Two-electron density-matrix bounds for 1,4-cyclohexadiene (C₆H₈), (12e, 12o)

The model geometry is D2h, with these bond lengths in Å: C1–C2, C4–C5 1.32; C1–C6, C2–C3, C3–C4, C5–C6 1.50; C1–H1, C2–H2, C4–H5, C5–H6 1.08; C3–H3, C3–H4, C6–H7, C6–H8 1.10. Angles: C4–C3–C2 113°, H3–C3–C2 110°, H2–C2–C3 116°. Dihedrals: C4–C3–C2–C1 0°, C6–C1–C2–C3 0°, H3–C3–C2–C1 about 123°, H2–C2–C3–C4 180°, H1–C1–C2–C3 180°. H is the Coulomb Hamiltonian of 12 electrons in the 12 natural orbitals of a ¹Ag CASSCF/6-31G solution, with 16 inner orbitals (5 ag, 1 b₂g, 2 b₃g, 4 b₁u, 3 b₂u, 1 b₃u) kept full. This finite model is defined by its integrals in double precision, and its lower bounds say nothing about the continuum.

Orbitals (D2h labels; main atomic weights):
1 (ag): σ(C–H); C1/C2/C4/C5 2p 43%, H1/H2/H5/H6 1s 41%
2 (b₂u): σ(C–H); C1/C2/C4/C5 2p 49%, H1/H2/H5/H6 1s 41%
3 (b₁u): σ(C–H); H1/H2/H5/H6 1s 46%, C1/C2/C4/C5 2p 37%
4 (b₃g): σ(C–H); H1/H2/H5/H6 1s 50%, C1/C2/C4/C5 2p 37%
5 (b₃u): π(C1–C2, C4–C5); C1/C2/C4/C5 2p 96%
6 (b₁g): π(C1–C2, C4–C5); C1/C2/C4/C5 2p 100%
7 (au): π*(C1–C2, C4–C5); C1/C2/C4/C5 2p 100%
8 (b₂g): π*(C1–C2, C4–C5); C1/C2/C4/C5 2p 94%
9 (ag): σ*(C–H); H1/H2/H5/H6 1s 55%, C1/C2/C4/C5 2p 21%
10 (b₂u): σ*(C–H); H1/H2/H5/H6 1s 56%, C1/C2/C4/C5 2p 28%
11 (b₁u): σ*(C–H); H1/H2/H5/H6 1s 53%, C1/C2/C4/C5 2p 27%
12 (b₃g): σ*(C–H); H1/H2/H5/H6 1s 50%, C1/C2/C4/C5 2p 32%

The determinant Φ with occupations |222222000000⟩ lies at −231.7421 hartree. E is H's lowest singlet eigenvalue, in millihartree (mEh) from there, and −E will be called the correlation energy. How closely does each positivity condition bound E, and what does it forbid?

Energy bounds are rounded outwards (lower ones down, upper ones up). The gaps and percentages that follow come from the printed numbers, and are rounded down where marked ≥.

⟨H⟩ is linear in the one- and two-electron density matrices (the moments), so its minimum under conditions that every state obeys is a lower bound, here certified in interval arithmetic. The minimizing moments are called the optimum. With annihilators a, occupations n = a†a and their total N, ⟨B†B⟩ ≥ 0 for any linear combination B of monomials aa (D), a†a† (Q) or a†a (G). For aaa (T1) or a†aa (T2), the three-electron terms cancel in ⟨B†B + BB†⟩ ≥ 0. The moments are spin-invariant, and obey the sum rules ⟨X(N − 12)⟩ = ⟨XS_z⟩ = 0 for X = 1 or a†a. So the 12 electrons form 21 singlet and 45 triplet pairs, as do the 12 holes. The 780 distinct moments fill blocks of these sizes.
operators | Ag | B₁g | B₂g | B₃g | Au | B₁u | B₂u | B₃u
D, Q, spin 0 | 16 | 8 | 8 | 10 | 8 | 10 | 10 | 8
D, Q, spin 1 | 4 | 8 | 8 | 10 | 8 | 10 | 10 | 8
G, spin 0 | 20 | 16 | 16 | 20 | 16 | 20 | 20 | 16
G, spin 1 | 20 | 16 | 16 | 20 | 16 | 20 | 20 | 16
T1, spin 1/2 | 74 | 69 | 69 | 74 | 69 | 74 | 74 | 69
T1, spin 3/2 | 26 | 29 | 29 | 26 | 29 | 26 | 26 | 29
T2, spin 1/2 | 224 | 208 | 208 | 224 | 208 | 224 | 224 | 208
T2, spin 3/2 | 100 | 98 | 98 | 100 | 98 | 100 | 100 | 98

H couples Φ by V = 142 mEh to a function with occupations |222211110000⟩ that lies Δ = 1055 above it, so those two alone reach about Δ/2 − √(V² + Δ²/4) = −19. Full CI (28,704 ¹Ag functions) gives a state Ψ with the leading weights |222222000000⟩ 0.883, |222211110000⟩ 0.037, |222220200000⟩ 0.012, |222202200000⟩ 0.0088, |222202020000⟩ 0.0086, |222220020000⟩ 0.0080 and occupations 1.982, 1.982, 1.980, 1.980, 1.918, 1.914, 0.089, 0.080, 0.020, 0.019, 0.018, 0.018. Ψ proves E ≤ −132.9618 and is numerically exact, so a lower bound's gap to that is its own slack. Among cheaper upper bounds, CISD (107 functions) gives −122.1, CISDT (767 functions) gives −122.2 and CISDTQ (3,650 functions) gives −132.56.

In the ladder, Pauli caps each spin orbital at one electron. An eigenvalue is the least value of a condition's mean square over B with coefficients of norm 1, and the last column has those below −10⁻⁵ of the next two conditions, at each optimum.
conditions | E ≥ | gap | gap over −E | seconds | eigenvalues
D | −9406 | 9273.0382 | 6974% | 0.2 | Q −3.1, G −21
D+Pauli | −7509 | 7376.0382 | 5547% | 0.2 | Q −1.0, G −9.0
DQ | −3728 | 3595.0382 | 2704% | 0.2 | G −5.0, T1 −0.50
DG | −146.76 | 13.7982 | 10% | 0.4 | Q −0.056, T1 −0.052
DQG | −142.65 | 9.6882 | 7.3% | 0.4 | T1 −0.0093, T2 −0.021
DQG+T1 | −134.218 | 1.2562 | 0.94% | 1.5 | T2 −0.0065
DQG+T2 | −133.0933 | 0.1315 | 0.099% | 10 | –
DQG+T1+T2 | −133.0918 | 0.1300 | 0.098% | 13 | –

D alone lets orbital 1 [σ(C–H)] hold 4.06 electrons, and Pauli closes 20% of the D gap.

The D+Pauli optimum violates Q, for example on orbital 1 [σ(C–H)]. For B = a†₁↑a†₁↓, B†B = (1−n₁↑)(1−n₁↓) = 1 − n₁↑ − n₁↓ + n₁↑n₁↓ has the mean 0.002 in Ψ, but −0.979 in that optimum. In all, Q closes 51% of the D+Pauli gap. Imposing this inequality alone gains next to nothing.

The DQ optimum violates G, for example on orbitals 4 [σ(C–H)] and 7 [π*(C1–C2, C4–C5)]. For B = a†₄↑a₇↑, B†B = (1−n₄↑)n₇↑ = n₇↑ − n₄↑n₇↑ has the mean 0.001 in Ψ, but −1.102 in that optimum. In all, G closes 99.7% of the DQ gap. Imposing this inequality alone gains next to nothing. All of G on these 2 orbitals gains next to nothing.

The DG optimum violates Q, for example on orbitals 5 [π(C1–C2, C4–C5)] and 8 [π*(C1–C2, C4–C5)]. Take B₁ = a†₈↑a†₈↓ and B₂ = a†₅↑a†₅↓.
rounded mean of | Ψ | DG
B₁†B₁ = (1−n₈↑)(1−n₈↓) = 1 − n₈↑ − n₈↓ + n₈↑n₈↓ | 0.939 | 0.934
B₂†B₂ = (1−n₅↑)(1−n₅↓) = 1 − n₅↑ − n₅↓ + n₅↑n₅↓ | 0.020 | 0.002
B₁†B₂ = a₈↓a₈↑a†₅↑a†₅↓ = a†₅↑a†₅↓a₈↓a₈↑ | −0.095 | −0.110
In the last column the cross term's size exceeds the Cauchy–Schwarz limit √(0.934×0.002) = 0.043. For B = B₁ + 6B₂, ⟨B†B⟩ = 0.934 + 36×0.002 − 12×0.110 = −0.314, against 0.519 in Ψ. In all, Q closes 30% of the DG gap. Imposing this 2×2 block alone gains next to nothing. All of Q on these 2 orbitals gains next to nothing.

The DQG optimum violates T1, for example on orbitals 2 [σ(C–H)], 5, 6 [π(C1–C2, C4–C5)] and 9, 10 [σ*(C–H)]. Take B₁ = a₉↑a₆↑a₂↓ and B₂ = a₁₀↑a₅↑a₂↓ (braces are anticommutators).
rounded mean of | Ψ | DQG
{B₁†, B₁} = n₂↓n₆↑n₉↑ + (1−n₂↓)(1−n₆↑)(1−n₉↑) = 1 − n₂↓ − n₆↑ − n₉↑ + n₂↓n₆↑ + n₂↓n₉↑ + n₆↑n₉↑ | 0.0080 | 0.0023
{B₂†, B₂} = n₂↓n₅↑n₁₀↑ + (1−n₂↓)(1−n₅↑)(1−n₁₀↑) | 0.0078 | 0.0014
{B₁†, B₂} = [n₂↓ + (1−n₂↓)]a†₆↑a†₉↑a₁₀↑a₅↑ = a†₆↑a†₉↑a₁₀↑a₅↑ | 0.0002 | −0.0050
In the last column the cross term's size exceeds the Cauchy–Schwarz limit √(0.0023×0.0014) = 0.0018. For B = B₁ + B₂, ⟨B†B + BB†⟩ = 0.0023 + 0.0014 − 2×0.0050 = −0.0063, against 0.0162 in Ψ. In all, T1 closes 87% of the DQG gap. Imposing this 2×2 block alone gains next to nothing. All of T1 on these 5 orbitals gains next to nothing.

The DQG optimum violates T2, for example on orbitals 3 [σ(C–H)] and 5, 6 [π(C1–C2, C4–C5)]. For B = a†₃↓a₆↑a₅↑, {B†, B} = (1−n₃↓)n₅↑n₆↑ + n₃↓(1−n₅↑)(1−n₆↑) = n₃↓ − n₃↓n₅↑ − n₃↓n₆↑ + n₅↑n₆↑ has the mean 0.010 in Ψ, but −0.003 in that optimum. In all, T2 closes 99% of the DQG gap. Imposing this inequality alone gains next to nothing. All of T2 on these 3 orbitals gains next to nothing.

T2 closes 90% of the DQG+T1 gap. Its eigenvalue −0.0065 at that optimum belongs to B = 0.28 a†₇↑a₈↑a₆↑ + 0.28 n₈↑a₅↑ + 0.27 a†₇↓a₈↓a₆↑ + 0.27 n₈↓a₅↑ − 0.25 n₆↓a₅↑ + …

The optima's moments, here and above, are uncertified. In this selection, n with no arrow counts both spins, and S is an orbital's spin.
rounded mean of | Ψ | DQG+T1+T2 | DQG+T1 | DQG | DQ
n₁ | 1.982 | 1.982 | 1.982 | 1.980 | 1.000
n₂ | 1.982 | 1.982 | 1.981 | 1.980 | 1.000
n₃ | 1.980 | 1.980 | 1.980 | 1.978 | 1.000
n₄ | 1.980 | 1.980 | 1.979 | 1.978 | 1.000
n₅ | 1.918 | 1.918 | 1.918 | 1.913 | 1.000
n₆ | 1.914 | 1.913 | 1.912 | 1.908 | 1.000
n₇ | 0.089 | 0.089 | 0.091 | 0.095 | 1.000
n₈ | 0.080 | 0.081 | 0.081 | 0.084 | 1.000
n₉ | 0.020 | 0.020 | 0.021 | 0.022 | 1.000
n₁₀ | 0.019 | 0.019 | 0.020 | 0.022 | 1.000
n₁₁ | 0.018 | 0.018 | 0.019 | 0.020 | 1.000
n₁₂ | 0.018 | 0.018 | 0.017 | 0.020 | 1.000
a†₇↑a†₇↓a₆↓a₆↑ | −0.109 | −0.109 | −0.116 | −0.118 | 0.000
a†₇↑a†₇↓a₅↓a₅↑ | −0.095 | −0.095 | −0.089 | −0.096 | 0.000
a†₈↑a†₈↓a₅↓a₅↑ | −0.095 | −0.095 | −0.101 | −0.104 | 0.000
S₇·S₈ | −0.029 | −0.029 | −0.029 | −0.030 | 0.000
S₅·S₆ | −0.028 | −0.029 | −0.030 | −0.030 | 0.000

So −133.0918 ≤ E ≤ −132.9618. CISD provably holds at least 122.1/142.65 ≥ 85.5% of the correlation energy by DQG, and 122.1/133.0918 ≥ 91.7% by DQG+T1+T2.